Building a superpotential for the Morse potential, one function at a time

In the continuum in three dimensions, H = −∇² + V(r) (ħ = 1, mass ½), with V(r) = 20(12e^(−2r) − 2e^(−r)). Bound the lowest level E with ℓ = 0 and with ℓ = 1 by factorizing H. Errors are relative to the binding energy.

Bounds are rounded outwards (lower ones down, upper ones up). Errors come from the printed numbers, unless stated otherwise.

For ℓ = 0 and any φ(r), let A = d/dr − 1/r + φ. On reduced radial functions H = A†A + L, where L = V + φ′ + 2φ/r − φ², so E ≥ inf L (Barta), as A†A ≥ 0. If the solution of Au = 0 has a finite norm and energy, it gives the upper bound ⟨L⟩. Maximizing inf L is a convex problem. Of 27 candidate terms, each step adds the one that does best and can be rounded and proved in interval arithmetic, with near ties going to the shorter formula. A few of the others, picked by rank, are compared with it, using unrounded and uncertified optima. The tables give each step's bounds, L at a few radii, and the time to round and prove the lower bound. Errors are measured from the middle of the node count's interval.

1. Alone, r/(100 + r²) leaves an error of 115%. Using r e^(−0.01r²) instead would make it about the same, and using r/√(25 + r²) instead would make it about the same. With φ = 23r/(100 + r²), L = 69/(100 + r²) − 40e^(−r) − 575r²/(100 + r²)² + 240e^(−2r) ≥ −1.343, tightest at r ≈ 2.6. Here u = r (100 + r²)^(−23/2).
2. Adding r e^(−0.25r²) removes 39% of the error. That gain would be 73% as large with r e^(−r), under 1% with 1/√r and under 1% with a constant. With φ = 22.5r/(100 + r²) − 0.8r e^(−0.25r²), L = 67.5/(100 + r²) − 40e^(−r) − 551.25r²/(100 + r²)² − 2.4e^(−0.25r²) + 0.4r²e^(−0.25r²) + 240e^(−2r) + 36r²e^(−0.25r²)/(100 + r²) − 0.64r²e^(−0.5r²) ≥ −1.065, tightest at r ≈ 2.4 and 11. Here u = r (100 + r²)^(−11.25) exp(−1.6e^(−0.25r²)).
3. Adding r/(25 + r²) removes 58% of the error. That gain would be 98% as large with r e^(−0.5r), 70% with 1/√r and 28% with 1/r. With φ = −38r/(100 + r²) − 1.6r e^(−0.25r²) + 22.8r/(25 + r²), φ′ = 38(10 + r)(r − 10)/(100 + r²)² + 0.8(r² − 2)e^(−0.25r²) − 22.8(5 + r)(r − 5)/(25 + r²)² and L ≥ −0.808, tightest at r ≈ 2.3 and 4.1.
4. Adding r/(1 + r²) removes 66% of the error. That gain would be 92% as large with r e^(−r²). With φ = −75r/(100 + r²) + 1.1r e^(−0.25r²) + 58r/(25 + r²) − 10.12r/(1 + r²), φ′ = 75(10 + r)(r − 10)/(100 + r²)² + 0.55(2 − r²)e^(−0.25r²) − 58(5 + r)(r − 5)/(25 + r²)² + 10.12(1 + r)(r − 1)/(1 + r²)² and L ≥ −0.687, tightest at r ≈ 2.5, 5.0 and 20.
5. Adding r e^(−r) removes 95% of the error. That gain would be 97% as large with r/(4 + r²). With φ = −67.5r/(100 + r²) − 0.87r e^(−0.25r²) + 90.9r/(25 + r²) − 34.102r/(1 + r²) + 31.452r e^(−r), φ′ = 67.5(10 + r)(r − 10)/(100 + r²)² + 0.435(r² − 2)e^(−0.25r²) − 90.9(5 + r)(r − 5)/(25 + r²)² + 34.102(1 + r)(r − 1)/(1 + r²)² + 31.452(1 − r)e^(−r) and L ≥ −0.6285, tightest at r ≈ 2.6, 3.8 and 5.6.

A validated node count gives −0.62568 < E < −0.62567.
step | lower | error | upper | error | L(2) | L(2.4) | L(3.2) | L(4.2) | L(7) | time
1 | −1.343 | 115% | 3.34 | 634% | −0.567 | −1.297 | −1.090 | −0.692 | −0.842 | 30 ms
2 | −1.065 | 70% | −0.153 | 76% | −0.704 | −1.064 | −0.733 | −0.554 | −0.800 | 60 ms
3 | −0.808 | 29% | u ∉ L² | – | −0.645 | −0.792 | −0.701 | −0.795 | −0.255 | 0.1 s
4 | −0.687 | 9.8% | u ∉ L² | – | −0.570 | −0.683 | −0.637 | −0.649 | −0.411 | 0.2 s
5 | −0.6285 | 0.45% | u ∉ L² | – | −0.6232 | −0.6275 | −0.6274 | −0.6278 | −0.5922 | 0.3 s

Refitting without one term multiplies the final unrounded error by 67 (r/(100 + r²)), 3.5 (r e^(−0.25r²)), 71 (r/(25 + r²)), 37 (r/(1 + r²)) and 23 (r e^(−r)). At step 5 the dual optimum (uncertified), the lowest-energy distribution that these terms can't rule out, puts probabilities 0.048, 0.426, 0.447 and 0.079 at r ≈ 1.68, 2.59, 3.79 and 5.58. Its ⟨r⟩ ≈ 3.32 and ⟨V⟩ ≈ −1.02 compare with the true 3.32 and −1.02.

For ℓ = 1, L = V + φ′ + 4φ/r − φ².

1. Alone, r e^(−0.01r²) leaves an error of 108%. Using r/(25 + r²) instead would make it 1.1 times as large, and using r e^(−0.1r) instead would make it 1.1 times as large. With φ = 0.27r e^(−0.01r²), L = 1.35e^(−0.01r²) − 0.0054r²e^(−0.01r²) − 0.0729r²e^(−0.02r²) − 40e^(−r) + 240e^(−2r) ≥ −0.851, tightest at r ≈ 2.6.
2. Adding r e^(−r²) removes 15% of the error. That gain would be 48% as large with r e^(−r). With φ = 0.26r e^(−0.01r²) − 9r e^(−r²), L = 1.3e^(−0.01r²) − 0.0052r²e^(−0.01r²) − 0.0676r²e^(−0.02r²) − 40e^(−r) + 240e^(−2r) − 45e^(−r²) + 18r²e^(−r²) + 4.68r²e^(−1.01r²) − 81r²e^(−2r²) ≥ −0.784, tightest at r ≈ 2.8.
3. Adding r e^(−0.25r²) removes 25% of the error. That gain would be 44% as large with r e^(−r). With φ = 0.256r e^(−0.01r²) − 8r e^(−r²) − 0.4r e^(−0.25r²), φ′ = 0.00512(50 − r²)e^(−0.01r²) + (16r² − 8)e^(−r²) + 0.2(r² − 2)e^(−0.25r²) and L ≥ −0.692, tightest at r ≈ 2.7 and 8.4.

A validated node count gives −0.4096 < E < −0.4095.
step | lower | error | upper | error | L(2) | L(2.5) | L(3.4) | L(4.5) | L(7) | time
1 | −0.851 | 108% | u ∉ L² | – | −0.011 | −0.832 | −0.589 | −0.386 | −0.712 | 30 ms
2 | −0.784 | 91% | u ∉ L² | – | 0.677 | −0.667 | −0.581 | −0.352 | −0.639 | 70 ms
3 | −0.692 | 69% | u ∉ L² | – | 0.181 | −0.660 | −0.451 | −0.305 | −0.611 | 0.1 s

At step 2 the dual optimum (uncertified), the lowest-energy distribution that these terms can't rule out, puts probabilities 0.0012, 0.8884 and 0.1104 at r ≈ 0.932, 2.81 and 8.29. Its ⟨r⟩ ≈ 3.41 and ⟨V⟩ ≈ −1.34 compare with the true 3.53 and −0.956.